Weighted clusters for a compass–Heisenberg-type model on the doubled tungsten carbide net, K = (−1, −1), J = 0.1

Spins 1/2 with Pauli matrices σ = (X, Y, Z) sit on the infinite doubled tungsten carbide net (two copies, or layers, joined site by site). Its 3D cell has four sites (A1 to A4), and A4(−1,0,0) is A4 shifted by (−1,0,0) cells. Each cell's 14 bonds form two symmetry classes:
class 1, K₁ = −1: x-bonds A1–A4, A1–A4(−1,0,0), A1–A4(0,1,0), A2–A3, A2–A3(−1,0,0), A2–A3(0,1,0); y-bonds A1–A4(0,0,1), A1–A4(−1,0,1), A1–A4(0,1,1), A2–A3(0,0,1), A2–A3(−1,0,1), A2–A3(0,1,1) (in a layer, making separate nets)
class 2, K₂ = −1: z-bonds A1–A2, A3–A4 (rungs, making dimers)
H = Σ K σᵞᵢσᵞⱼ + J Σ σᵢ·σⱼ counts each bond once, with J = 0.1. Here γ is the bond's own axis. Bound the ground-state energy per site, e.

Bounds are rounded outwards (lower ones down, upper ones up), and a tiny safety margin can shift even round values. Unless stated otherwise, gaps and percentages come from the printed numbers.

Let k₁, k₂ be the means of ⟨σᵞσᵞ⟩ over each class and c₁, c₂ those of ⟨σ·σ⟩ over each class. Then e = −3k₁ − 0.5 k₂ + 0.3 c₁ + 0.05 c₂. A symmetry that permutes the bonds' axes permutes X, Y and Z with them, by a rotation that includes time reversal if the permutation is odd. One bond is diagonal in Bell states, with levels 0.7, 1.1, −0.9, −0.9. Term by term, e ≥ −(7/2) × 0.9 = −3.1500.

Any state bounds e from above. These repeat a unit along the given cell vectors, perhaps with commuting or disjoint gates on top, so that interval arithmetic can evaluate them on the infinite lattice.
optimized unit | repeated by | e ≤
eight unentangled spins | (1,0,0) (0,1,0) (0,0,2) | −1.55 + 10⁻⁶
eight spins with 28 commuting gates exp(−iθSᶻSᶻ), one a bond, in local axes | (1,0,0) (0,1,0) (0,0,2) | −1.6538
one 16-site cluster | (1,2,0) (1,1,−2) (1,0,0) | −1.6105
one 16-site cluster joined by four 4-site gates | (1,2,0) (1,1,−2) (1,0,0) | −1.6350

For Anderson's cluster bound, spread one cell's total couplings, −12 for k₁, −2 for k₂, 1.2 for c₁ and 0.2 for c₂, over the matching terms in a cluster, to make an operator W. Averaged over its symmetry copies, ⟨W⟩ = 4e in the ground state, so e ≥ λ/4 for its lowest eigenvalue λ. The weights can be tuned, and other terms added with weights that cancel over equivalent places, since neither changes that average. These are six of 42 clusters tried with tuned weights, each the best trade-off of bound and simplicity in its size range, except III, picked as a weaker contrast:
I, a square with one of its 20 neighbours: A1, A2, A3, A4, A1(0,0,−1)
II, A1 with six of its seven neighbours: A1, A4(−1,0,0), A4(0,1,0), A4(−1,0,1), A4(0,1,1), A4(0,0,1), A2
III, a class-1 square with three of its 19 neighbours and one further site: A1, A4, A1(1,0,0), A4(0,0,1), A1(0,−1,0), A2(0,−1,0), A2, A2(1,0,0)
IV, A1 with its seven neighbours and one further site: A1, A4, A4(−1,0,0), A4(0,1,0), A4(0,0,1), A4(−1,0,1), A4(0,1,1), A2, A1(0,0,−1)
V, A1 with its seven neighbours and three further sites: A1, A4, A4(−1,0,0), A4(0,1,0), A4(0,0,1), A4(−1,0,1), A4(0,1,1), A2, A1(0,0,−1), A1(0,0,1), A3
VI, A1 with its seven neighbours and five further sites: A1, A4, A4(−1,0,0), A4(0,1,0), A4(0,0,1), A4(−1,0,1), A4(0,1,1), A2, A1(0,0,−1), A1(0,0,1), A3, A1(1,1,0), A1(−1,−1,0)

The table has certified lower bounds on e, with the number of free weights in brackets. The gap is from a row's best bound to the best trial state's energy, relative to that energy's magnitude, 1.6538.
cluster | sites | bonds by class | equal weights | tuned weights | added pair terms | added four-site terms | gap | seconds
I | 5 | 3+2 | −2.2815 | −2.0574 (6) | −2.0304 (21) | −2.0295 (48) | 23% | 0.2
II | 7 | 5+1 | −2.0566 | −2.0149 (4) | −1.8164 (27) | not run | 9.8% | 0.3
III | 8 | 6+3 | −2.0293 | none free | −2.0292 (2) | −2.0283 (13) | 23% | 0.4
IV | 9 | 9+1 | −2.1124 | −1.8880 (4) | −1.7677 (22) | not run | 6.9% | 0.6
V | 11 | 13+2 | −2.0133 | −1.8255 (18) | −1.7440 (98) | not run | 5.5% | 26
VI | 13 | 17+2 | −1.9457 | −1.8190 (22) | not run | not run | 10% | 13
On V, tuned weights close 52% of the gap from −2.0133 and added pair terms 23%. The 7 sites of II beat the 8 of III by 0.2119.

Number the sites of IV from 1 to 9. Each row's terms share its weight evenly.
for | terms | equal weight | mean in a ground state of that W | tuned weight
k₁ | 1–2, 1–3, 1–4 | −4 | 0.224 | −5.11
k₁ | 1–5, 1–6, 1–7 | −4 | 0.866 | −5.04
k₁ | 2–9, 3–9, 4–9 | −4 | 0.968 | −1.85
k₂ | 1–8 | −2 | 0.354 | −2
c₁ | 1–2, 1–3, 1–4 | 0.4 | −0.485 | 0.04
c₁ | 1–5, 1–6, 1–7 | 0.4 | 0.844 | 1.12
c₁ | 2–9, 3–9, 4–9 | 0.4 | 0.961 | 0.04
c₂ | 1–8 | 0.2 | −0.203 | 0.2
Equal weights let k₁ be 0.224 on 1–2 but 0.968 on the equivalent 2–9. Tuning gives these two terms the weights −1.7 and −0.62, and both means become 0.616 in a mixture of the tuned W's lowest states. With these rounded weights, interval Cholesky factorization proves W ≥ −7.5522, so e ≥ −1.8881. The table's −1.8880 comes from a separate certificate, with the weights tuned to seven decimals.

That optimum still tells apart operators that the lattice makes equivalent. Added terms equalize the sets (a), (b) and (c) in turn, each the best of up to four tried, using seven of the 18 further free weights.
set | added terms | mean just before its turn | weight
(a) | X₂X₄, X₂X₃, X₃X₄ | 0.667 | 0.75
(a) | Y₂Y₄, Y₂Y₃, Y₃Y₄ | 0.497 | −0.98
(a) | X₅X₇, X₅X₆, X₆X₇ | 0.133 | −0.84
(a) | Y₅Y₇, Y₅Y₆, Y₆Y₇ | 0.890 | 1.07
(b) | X₁X₉ | −0.398 | 0.7
(b) | Y₁Y₉ | −0.481 | 0.16
(b) | X₂X₅, X₃X₆, X₄X₇ | −0.518 | −0.45
(b) | Y₂Y₅, Y₃Y₆, Y₄Y₇ | −0.520 | −0.41
(c) | Z₁Z₉ | −0.151 | −0.22
(c) | Z₂Z₅, Z₃Z₆, Z₄Z₇ | −0.019 | 0.22
The eight earlier weights are now −6.18, −6.38, 0.56, −2, 0.86, 0.89, −0.55, 0.2. With this rounding, W ≥ −7.0849, so e ≥ −1.7713, a gain of 0.1168. With unrounded weights, the three steps bring 88%, 8% and 4% of the gain. The table's −1.7677 comes from a separate certificate, with all 22 free weights tuned to seven decimals.

The best lower bound is the table's entry for V with added pair terms, whose certificate isn't printed. So −1.7440 ≤ e ≤ −1.6538, which is 0.1038 to 0.1940 below the unentangled state's −1.55.
uncertified mean | optimum of cluster V | best trial state | difference × coefficient in e
k₁ | 0.5705 | 0.5304 | 0.1203
k₂ | 0.1682 | 0.1263 | 0.0210
c₁ | 0.2297 | 0.1183 | −0.0334
c₂ | −0.3436 | −0.6979 | −0.0177
The last column adds up to 0.0902, which is cluster V's gap.

Retuning cluster V, without added terms, at other values of J gives these bounds, beside its uncertified means:
J | e ≥ | k₁ | k₂ | c₁ | c₂
−0.5 | −3.5028 | 0.59 | 0.14 | 0.96 | 0.95
−0.3 | −2.8404 | 0.59 | 0.18 | 0.93 | 0.93
−0.1 | −2.2054 | 0.59 | 0.27 | 0.89 | 0.74
0.3 | −1.7390 | 0.58 | 0.10 | 0.19 | −0.78
0.5 | −1.7501 | 0.34 | 0.33 | −0.33 | −0.35
0.9 | −3.0352 | −0.14 | −0.51 | −1.19 | −1.14
Used as a trial state at another J, the original ground state has energy e + (3c₁ + 0.5 c₂)(J − 0.1), which can't be below that row's bound. Since e ≤ −1.6538, J = 0.5 gives 3c₁ + 0.5 c₂ ≥ (−1.7501 + 1.6538)/0.4 ≥ −0.241 and J = −0.1 gives 3c₁ + 0.5 c₂ ≤ (−2.2054 + 1.6538)/(−0.2) ≤ 2.758.